Bounds on the magnetization curve of the spin-1/2 Heisenberg antiferromagnet on the frustrated bilayer Lieb lattice, J = (1/4, 1, 1, 1/4)

Spins 1/2 sit on the infinite frustrated bilayer Lieb lattice. Its 2D cell has six sites (A1, A2, B1 to B4), and B1(0,−1) is B1 shifted by (0,−1) cells. Each cell's 19 bonds form four symmetry classes:
class 1, J₁ = 1/4: A1–B1, A1–B1(0,−1), A1–B4, A1–B4(−1,0), A2–B2, A2–B2(0,−1), A2–B3, A2–B3(−1,0) (in a layer, making separate nets)
class 2, J₂ = 1: A1–A2 (rungs, making dimers)
class 3, J₃ = 1: B1–B2, B3–B4 (rungs, making dimers)
class 4, J₄ = 1/4: A1–B2, A1–B2(0,−1), A1–B3, A1–B3(−1,0), A2–B1, A2–B1(0,−1), A2–B4, A2–B4(−1,0) (diagonals between the layers, making separate nets)
H = Σ J Sᵢ·Sⱼ − h Σ Sᶻᵢ counts each bond once, with ħ = 1. Bound the ground-state energy per site e at every h ≥ 0, and the field h* at which all spins become polarized.

Decimal bounds are rounded outwards (lower ones down, upper ones up). Nonzero gaps and the trial energy's size come from the rounded bounds.

Let c₁, c₂, c₃, c₄ be the mean of ⟨S·S⟩ over each class, and m that of ⟨Sᶻ⟩, which by site letter is m = (1/3)m(A) + (2/3)m(B). Then e = (1/3)c₁ + (1/6)c₂ + (1/3)c₃ + (1/3)c₄ − hm. A piece with total spin T has Tᶻ ≤ T, so any rising line under its levels, plotted against T, is an operator inequality in Tᶻ. Averaged over the piece's symmetry copies, it holds for these means in any state. S₁, S₂, … are a piece's spins as listed, and a sum of spins shares its letter with its quantum number.

The bond A1–B1 has levels −3/4, 1/4 at T = 0, 1, so c₁ ≥ max[−3/4, m(A) + m(B) − 3/4].
The bond A1–A2 likewise gives c₂ ≥ max[−3/4, 2m(A) − 3/4].
The bond B1–B2 likewise gives c₃ ≥ max[−3/4, 2m(B) − 3/4].
The bond A1–B2 likewise gives c₄ ≥ max[−3/4, m(A) + m(B) − 3/4].
(a) On the tetrahedron {A1, A2, B1, B2}, T = S₁+S₂+S₃+S₄ gives S₁·S₂ + S₁·S₃ + S₁·S₄ + S₂·S₃ + S₂·S₄ + S₃·S₄ = (1/2)T(T+1) − 3/2. Its lowest level for each T is −3/2, −1/2, 3/2 at T = 0, 1, 2, and Tᶻ averages to 2m(A) + 2m(B). So
  2c₁ + c₂ + c₃ + 2c₄ ≥ max[−3/2, 2m(A) + 2m(B) − 3/2, 4m(A) + 4m(B) − 5/2].

Minimizing e under these, with c₁ ≤ 1/4, c₂ ≤ 1/4, c₃ ≤ 1/4, c₄ ≤ 1/4, |m(A)| ≤ 1/2 and |m(B)| ≤ 1/2, gives a broken line:
h | optimal c₁, c₂, c₃, c₄ | optimal m(A), m(B) | e ≥
0 to 1 | 1/4, 1/4, −3/4, −3/4 | 0, 0 | −3/8
1 to 2 | 1/4, −3/4, 1/4, −1/4 | 0, 1/2 | −1/24 − (1/3)h
above 2 | 1/4, 1/4, 1/4, 1/4 | 1/2, 1/2 | 7/24 − (1/2)h
As e is concave in h, and its slope is at least −1/2, only the corners need proof, each by a positive combination of the inequalities:
  h = 0: e = (1/6)c₃ + (1/6)(2c₁ + c₂ + c₃ + 2c₄) ≥ −1/8 − 1/4 = −3/8
  h = 1: e = (1/6)(c₃ − 2m(B)) + (1/6)(2c₁ + c₂ + c₃ + 2c₄ − 2m(A) − 2m(B)) ≥ −1/8 − 1/4 = −3/8
  h = 2: e = (1/3)(−m(B)) + (1/6)(c₃ − 2m(B)) + (1/6)(2c₁ + c₂ + c₃ + 2c₄ − 4m(A) − 4m(B)) ≥ −1/6 − 1/8 − 5/12 = −17/24

Trial states give upper bounds. In the cone state the spins have azimuth 0° at A1, 180° at A2, 0° at B1, 180° at B2, 0° at B3, 180° at B4 in every cell, and one polar angle θ. So e ≤ −(1/8) sin²θ + (7/24) cos²θ − (1/2)h cos θ, which is least at cos θ = (3/5)h, up to 1.
State 1 has each class-3 bond at its lowest level with T = Tᶻ = 0, and the other spins up: c₁ = 0, c₂ = 1/4, c₃ = −3/4, c₄ = 0 and m = 1/6, so e ≤ −5/24 − (1/6)h.
State 2 has each class-2 bond at its lowest level with T = Tᶻ = 0, and the other spins up: c₁ = 0, c₂ = −3/4, c₃ = 1/4, c₄ = 0 and m = 1/3, so e ≤ −1/24 − (1/3)h.
State 3 has all spins up: c₁ = 1/4, c₂ = 1/4, c₃ = 1/4, c₄ = 1/4 and m = 1/2, so e ≤ 7/24 − (1/2)h.

The pieces are added one at a time below. Gaps are relative to 0.208, the size of the trial energy at h = 0. The last column is what the inequalities allow once e is at most the trial energy, before that is rounded.
h | e ≥ from bonds | with (a) | e ≤ | gap | m over its saturated value
0 | −0.875 | −0.375 | −0.208 (state 1) | 80% | ≤ 0.34
0.5 | −0.875 | −0.375 | −0.291 (state 1) | 40% | ≤ 0.34
1 | −0.875 | −0.375 | −0.375 (state 2) | 0% | ≤ 0.67
1.5 | −0.875 | −0.542 | −0.541 (state 2) | 0% (both are −13/24) | 2/3

For 1 < h < 2 the lower bound meets state 2, which proves a magnetization plateau at m = 1/3, or 2/3 of saturation. Above h = 2 the lower bound equals the polarized state's energy, so h* ≤ 2. The cone is lower than that state up to h = 5/3. Small tilts εu, with u = −1, 1, 0, 0, 0, 0 on A1, A2, B1, B2, B3, B4, do better. As Σ(uᵢ − uⱼ)² is 8, 4, 0 and 8 by class, they change a cell's energy by ε²/2 times hΣSᵢuᵢ² − ΣJSᵢSⱼ(uᵢ − uⱼ)² = h − 2, which is negative for h < 2. So h* = 2 exactly.